The scattering parameter of the finite-range potential r² in two dimensions, |m| = 1, bounded by its Born series

In the continuum in two dimensions, H = −∇² + g v(r) (ħ = 1, mass ½), with v(r) = r² for r < 1 and v = 0 beyond. At zero energy and |m| = 1 the radial function R approaches r − a/r. How tightly do N Born terms confine a at g = 30 and g = −7.8, and what changes with |m| = 2?

Bounds are rounded outwards (lower ones down, upper ones up), as is the limit on the eigenvalues x, but coefficients in formulas go to the nearest. Percentages, except shares of μ, come from the printed numbers.

Expand R/r = Σ(−g)ⁿfₙ from the free solution f₀ = 1. Later orders are bounded and solve −fₙ₊₁″ − 3fₙ₊₁′/r = v fₙ with fₙ₊₁′(1) = −2fₙ₊₁(1). Then a = m₀g − m₁g² + m₂g³ − …, with mₙ = fₙ₊₁(1).

v f₀ = r²
f₁ = 1/8 − r⁴/24
m₀ = 1/12 ≈ 0.08333333
v f₁ = r²/8 − r⁶/24
f₂ = 5/384 − r⁴/192 + r⁸/1920
m₁ = 1/120 ≈ 0.008333333
v f₂ = 5r²/384 − r⁶/192 + r¹⁰/1920
f₃ = 61/46080 − 5r⁴/9216 + r⁸/15360 − r¹²/322560
m₂ = 17/20160 ≈ 0.0008432540
v f₃ = 61r²/46080 − 5r⁶/9216 + r¹⁰/15360 − r¹⁴/322560
f₄ = 277/2064384 − 61r⁴/1105920 + r⁸/147456 − r¹²/2580480 + r¹⁶/92897280
m₃ = 31/362880 ≈ 0.00008542769
m₄ = 691/79833600, m₅ = 5461/6227020800

These are moments of a positive measure μ on the eigenvalues x of the Birman–Schwinger kernel K = √v (−∇²)⁻¹ √v, and a = ∫ g dμ/(1 + gx). Here Tr K = 1/8 = 0.125, which exceeds each x, so 0 < x < 1/8. For g > −8, Jensen's inequality for dμ shows that (g/12)/(1 + g/10) is below a for repulsion and above it for attraction. For x dμ it gives a ≤ g/12 − (g²/120)/(1 + 17g/168). For (1 − 8x)dμ, whose mean is (m₁ − 8m₂)/(m₀ − 8m₁) = 2/21, it gives a ≥ (7g/100)/(1 + 2g/21) + (g/75)/(1 + g/8). With m₀m₂ − m₁² = 1/1209600, m₀m₃ − m₁m₂ = 1/10886400 and m₁m₃ − m₂² = 1/1219276800, the two-point Gauss rule sharpens the first formula to (g/12 + g²/1080)/(1 + g/9 + g²/1008). Decimals are shown rounded, while these formulas, the Born sums and the bounds use unrounded ones. The tables use such rules for N moments, fixing nodes at the ends of the range as needed (Radau, Lobatto), and gaps are relative to a as found by direct integration.

At g = 30 the series diverges, its radius being below m₀/m₁ ≈ 10.00:
N | Born sum | lower | upper | gap
1 | 2.500 | 0.526 | 2.50 | 309%
2 | −5.000 | 0.625 | 0.922 | 47%
3 | 17.77 | 0.6286 | 0.6416 | 2.0%
4 | −51.43 | 0.637813 | 0.6406 | 0.44%
5 | 158.9 | 0.637831 | 0.6378997 | 0.011%
6 | −480.4 | 0.63789209 | 0.6378979 | 0.00091%
Direct integration (uncertified) gives 0.63789222, so the upper bound has 97% of the slack at N = 4. The hard sphere's a ≤ 1 beats the upper bound up to N = 1.

At g = −7.8 the sector has no bound state, since 7.8 < 8:
N | Born sum | lower | upper | gap
1 | −0.6500 | −26.0 | −0.65 | 827%
2 | −1.157 | −21.0 | −2.95 | 589%
3 | −1.557 | −6.29 | −3.0561 | 106%
4 | −1.873 | −3.38 | −3.065027 | 10%
5 | −2.123 | −3.0681 | −3.0651048 | 0.098%
6 | −2.321 | −3.065185 | −3.065106860 | 0.0025%
Direct integration (uncertified) gives −3.065106871, so the four-term sum misses by 39% and the Gauss rule by 0.0026%.

With |m| = 2, R approaches r² − a/r², R/r² = Σ(−g)ⁿfₙ, f₀ = 1 and −fₙ₊₁″ − 5fₙ₊₁′/r = v fₙ with fₙ₊₁′(1) = −4fₙ₊₁(1):
v f₀ = r²
f₁ = 1/16 − r⁴/32
m₀ = 1/32 = 0.03125
v f₁ = r²/16 − r⁶/32
f₂ = 3/1024 − r⁴/512 + r⁸/3072
m₁ = 1/768 ≈ 0.001302083
v f₂ = 3r²/1024 − r⁶/512 + r¹⁰/3072
f₃ = 19/147456 − 3r⁴/32768 + r⁸/49152 − r¹²/589824
m₂ = 11/196608 ≈ 0.00005594889
v f₃ = 19r²/147456 − 3r⁶/32768 + r¹⁰/49152 − r¹⁴/589824
f₄ = 211/37748736 − 19r⁴/4718592 + r⁸/1048576 − r¹²/9437184 + r¹⁶/188743680
m₃ = 19/7864320 ≈ 2.415975×10⁻⁶
Now Tr K = 1/16 = 0.0625 and Tr K² = 1/512 ≈ 0.0019531, so 0 < x < 1/22. For g > −22, (g/153)/(1 + 7g/256) + (121g/4896)/(1 + g/22) ≤ a ≤ g/32 − (g²/768)/(1 + 11g/256). At g = 30 that is 0.4213 ≤ a ≤ 0.4256, around the integrated 0.424060, a gap of 1.0% instead of 2.0%. The Gauss rule (g/32 + g²/3840)/(1 + g/20 + 3g²/10240) gives a ≥ 0.424028. Numerically, the largest x is 1/23.13 instead of 1/9.870, and its share of μ 96% instead of 99%.